Random isotopes in a harmonic strained honeycomb lattice: the zero-point energy

Atoms of mass 1 on the infinite strained honeycomb lattice (zigzag chains, joined by vertical bonds) have one displacement x each. A site has 2 zigzag bonds and 1 vertical bond. A bond costs ½K(x_i − x_j)², with K = 1 (zigzag) and 2 (vertical), and each site has a tether x². Independently, with probability 1/3, each atom has its mass multiplied by 1/9.
Bound the quantum ground-state energy per atom, e, with ħ = 1.

Bounds and ranges, including those in percent, are rounded outwards (lower ends down, upper ends up). Gaps and other percentages come from the printed bounds.

Let ξ = 1 or 9 be the factor on an atom's inverse mass, so that ξ_k = ⟨ξᵏ⟩ = 11/3, 83/3, 731/3, 6563/3, 59051/3. With D the force-constant matrix in mass-weighted coordinates, e = ½ tr √D per atom. This is 1.196827 to 1.196828 if every ξ = 1, and 3.590482 to 3.590483 if every ξ = 9. It is jointly concave in the ξ's and, as a trace norm, jointly convex in their square roots. By Jensen's inequality, the uniform crystal with ξ = 11/3 gives e ≤ 2.292, and that with ξ = 25/9 = ⟨√ξ⟩² gives e ≥ 1.994. The latter is also the energy of two pure domains, up to rounding.

At most μ₀ = 1 mode per atom can have ω > 0. The moments μ_k = tr Dᵏ per atom are sums over closed walks on the atoms. Staying has the weight 6/m, and stepping along a bond −K/m. Using one atom j times brings a factor ξ_j:
μ₁ = 6ξ₁ = 22
μ₂ = 36ξ₂ + 6ξ₁² = 3230/3
μ₃ = 216ξ₃ + 108ξ₁ξ₂ = 63588
μ₄ = 1296ξ₄ + 864ξ₁ξ₃ + 450ξ₂² + 36ξ₁²ξ₂ = 11894978/3
μ₅ = 7776ξ₅ + 6480ξ₁ξ₄ + 7020ξ₂ξ₃ + 540ξ₁²ξ₃ + 540ξ₁ξ₂² = 255648692

Now 2e sums ω over the modes, and μ_k sums ω²ᵏ. By Hölder's inequality, e ≤ ½√(μ₀μ₁) ≤ 2.3453 and e ≥ ½√(μ₁³/μ₂) ≥ 1.5724. Polynomials that are nonnegative for ω ≥ 0 and have no odd power beyond ω, summed over the modes, do better:
(ω − 3)²(ω − 8)²(ω² + 22ω + 145) = ω⁶ − 170ω⁴ + 13465ω² − 63888ω + 83520 ≥ 0, so 127776e ≤ 83520μ₀ + 13465μ₁ − 170μ₂ + μ₃, or e ≤ 2.0372.
ω(ω − 4)²(ω − 8)²(11ω³ + 264ω² + 2224ω + 6912) = 11ω⁸ − 1824ω⁶ + 105216ω⁴ − 3031040ω² + 7077888ω ≥ 0, so 14155776e ≥ 3031040μ₁ − 105216μ₂ + 1824μ₃ − 11μ₄, or e ≥ 1.8204.

Such polynomials with n double roots need the moments up to μ_2n, and the best roots are Gauss nodes. The moments are exact, from an expansion in the fluctuations of ξ with the listed number of terms.
n | μ_2n/μ_(2n−1) | terms | e ≥ | e ≤ | gap/upper bound | seconds from n − 1 to n
2 | 62.4 | 218 | 1.821 | 2.031 | 10% | 0.003
3 | 66.3 | 1008 | 1.957 | 2.009 | 2.6% | 0.006
4 | 69.2 | 4284 | 1.9832 | 2.0043 | 1.1% | 0.01
5 | 71.4 | 17372 | 1.9898 | 2.0022 | 0.62% | 0.05
6 | 73.0 | 68890 | 1.9972 | 2.0014 | 0.21% | 0.2
8 | 75.1 | 1023040 | 2.00038 | 2.00118 | 0.040% | 3
9 | 75.7 | 3890384 | 2.00068 | 2.00113 | 0.022% | 17
In all, 2.00068 ≤ e ≤ 2.00113.

The random mixture lies 0.29% to 0.33% above two pure domains, so zero-point motion strictly favours demixing. At other probabilities, with n = 8:
probability | μ₁ | μ₂ | e ≥ | e ≤ | excess over domains
0.1 | 10.8 | 343.44 | 1.43813 | 1.43880 | 0.13% to 0.19%
0.25 | 18 | 810 | 1.79977 | 1.80069 | 0.25% to 0.31%
0.5 | 30 | 1626 | 2.40037 | 2.40095 | 0.28% to 0.31%
0.75 | 42 | 2490 | 2.99711 | 2.99757 | 0.16% to 0.19%
0.9 | 49.2 | 3031.44 | 3.353622 | 3.353773 | 0.074% to 0.080%